Four neutrons in the 0i13/2 shell with pairing and a quadrupole force: bounds on the lowest I = 0 level

Four neutrons occupy one j = 13/2 orbit, a finite basis of 14 states, as in the simplest model of ¹⁸⁶Pb on a ¹⁸²Pb core. In MeV,
H = −3 n₀ − 0.82 n₂ − 0.44 n₄ + 0.02 n₆ + 0.41 n₈ + 0.48 n₁₀ − 0.05 n₁₂,
where n_J counts the pairs of angular momentum J = 0, 2, …, 12. The pair energies are those of a quadrupole–quadrupole attraction, rounded, with a further 2 MeV of attraction for J = 0. Bound E, the lowest of the two levels with total spin I = 0.

Bounds are rounded outwards (lower ones down, upper ones up), and the certificate's collected terms down. Gaps and percentages come from the printed numbers.

⟨H⟩ depends only on the mean n_J ≥ 0, so minimizing it under any conditions that every state obeys bounds E from below. There are 4·3/2 = 6 pairs, so E ≥ 6·(−3) = −18. Written as a sum over pairs, I² fixes X = 6 n₂ + 20 n₄ + 42 n₆ + 72 n₈ + 110 n₁₀ + 156 n₁₂ at I(I + 1) + 4·2·j(j + 1) = 390. These sum rules give −10.63, at n₀ = 7/2 and n₁₂ = 5/2.

The square of the rank-k multipole operator (k = 2, …, 13) can't be negative. Recoupled into pairs, it is G_k = 4 + 2 Σ R_k(J) n_J ≥ 0, with R_k(J) = −14{13/2 13/2 J; 13/2 13/2 k} (a 6j symbol). With v particles unpaired (the seniority), the quasi-spin Casimir gives n₀ = (4 − v)(12 − v)/28. The levels divide into 1 with v = 0 and 1 with v = 4, so n₀ ≤ 12/7.

Of these 13 inequalities the minimum violates seven. Each step imposes the violated one that raises the bound most. Only the closest runners-up are named, and bounds come from the unrounded minima.
1. G₁₃ ≈ 4 − 2 n₀ − 1.3 n₂ − 0.4673 n₄ − 0.0885 n₆ − 0.008 n₈ − 0.0003 n₁₀ − 3×10⁻⁶ n₁₂ is −3.00 there. Imposing G₁₃ ≥ 0 gives E ≥ −5.77, at n₀ ≈ 1.90, n₆ ≈ 2.19 and n₁₂ ≈ 1.91. In its place, G₃ (which was −4.8) would give −6.33, G₅ (which was −5.0) would give −6.75 and n₀ ≤ 12/7 would give −6.79.
2. G₇ = 4 − (1385670 n₀ − 330429 n₂ − 177745 n₄ + 409149 n₆ − 465201 n₈ + 488675 n₁₀ + 155727 n₁₂)/692835 is −1.5 there. Imposing G₇ ≥ 0 gives E ≥ −5.62, at n₀ ≈ 1.6506, n₄ ≈ 1.3125, n₆ ≈ 0.96494 and n₁₂ ≈ 2.0719. In its place, G₁₁ (which was −1.6) would give −5.63, G₅ (which was −1.3) would give −5.64 and n₀ ≤ 12/7 would give −5.66.
3. G₃ = 4 − (48620 n₀ + 31603 n₂ + 2105 n₄ − 19994 n₆ − 16654 n₈ + 10725 n₁₀ + 17303 n₁₂)/24310 is −0.0959 there. Imposing G₃ ≥ 0 gives E ≥ −5.59, at n₀ ≈ 1.6804, n₄ ≈ 1.1796, n₆ ≈ 0.98171, n₈ ≈ 0.13724 and n₁₂ ≈ 2.0211.
4. G₅ = 4 − (184756 n₀ + 39083 n₂ − 81415 n₄ − 2886 n₆ + 64614 n₈ − 60159 n₁₀ + 73931 n₁₂)/92378 is −0.00402 there. Imposing G₅ ≥ 0 gives E ≥ −5.59, at n₀ ≈ 1.68, n₄ ≈ 1.18, n₆ ≈ 0.982, n₈ ≈ 0.135 and n₁₂ ≈ 2.02.
Now all 13 hold, and G₁₃ is no longer tight. For a certificate, subtract the conditions with rounded multipliers, collect terms, and give all 6 pairs the lowest coefficient:
H ≥ H − 0.265 G₇ − 0.687 G₃ − 0.162 G₅ − 0.00897 (X − 390)
≥ −0.958 − 0.772 n₀ − 0.039 n₂ − 0.771 n₄ − 0.771 n₆ − 0.772 n₈ − 0.123 n₁₀ − 0.772 n₁₂
≥ −0.958 − 6·0.772 ≥ −5.59.
Leaving out one group at a time, the linear program falls to −6.79 without the odd-rank G_k, and can spare seniority or the even-rank G_k.

Trial states in this sector bound E from above. The one of seniority 0, with n_J ≈ 1.71, 0.24, 0.43, 0.62, 0.81, 1.00, 1.19, gives E ≤ −4.76. One of greatest G₂, with n_J ≈ 1.15, 0.002, 1.98, 0.79, 0.07, 0.02, 1.99, gives E ≤ −4.36. The best I = 0 vector in 55 determinants (10 ms), with n_J ≈ 1.62, 0.09, 0.97, 0.75, 0.47, 0.49, 1.61, gives E ≤ −5.01. The best vector's excess of 0.58 MeV over −5.59 comes from the certificate's terms (multiplier times value in the unrounded state), led by 0.649·0.487 for n₁₀ (54%), 0.687·0.129 for G₃ (15%), 0.733·0.0887 for n₂ (11%), 0.265·0.213 for G₇ (10%) and 0.162·0.296 for G₅ (8%). The other 2% is rounding and smaller terms.

For O of the form a†a†a† (T1) or a†a†a (T2), the three-body terms of O†O + OO† ≥ 0 cancel, which leaves 34 matrix conditions on the n_J, of size ≤ 7. Step 4 violates 17, above all T2 at rank 7/2. That one implies −65 n₀ + 37 n₂ + 105 n₄ + 34 n₆ + 30 n₈ + 126 n₁₀ − 51 n₁₂ ≥ 0, where step 4 has −51, and this cut alone gives −5.33. With all 34, a minimum (uncertified) has n_J ≈ 1.60, 0.05, 1.13, 0.78, 0.36, 0.34, 1.74.
conditions | E ≥ | gap | time
sum rules | −10.63 | 105% | <1 ms
linear program | −5.59 | 11% | 1 ms
+ T1 | −5.59 | 11% | 20 ms
+ T2 | −5.12 | 2.1% | 40 ms
Gaps to the upper bound are shares of the 5.34 MeV of binding below 0.33, the mean energy of all states. So −5.12 ≤ E ≤ −5.01 MeV, with the lower bound from the T2 row, whose own certificate isn't printed.

Nearby spins have these numbers of levels, two lower bounds and upper bound.
I | levels | linear program | + T1, T2 | E ≤
0 | 2 | −5.59 | −5.12 | −5.01
2 | 4 | −3.85 | −3.56 | −3.16
3 | 1 | −2.42 | −2.07 | −0.39
4 | 5 | −3.79 | −3.51 | −2.02
5 | 3 | −2.34 | −2.01 | −0.32
6 | 5 | −3.70 | −3.39 | −1.86
7 | 3 | −2.24 | −1.86 | −0.16
8 | 6 | −3.58 | −3.18 | −1.81
The ground state lies at or below −5.01. Run on all 19 possible spins, listed or not, the linear program proves that it has I = 0, the least bound among the rest being −3.85 at I = 2.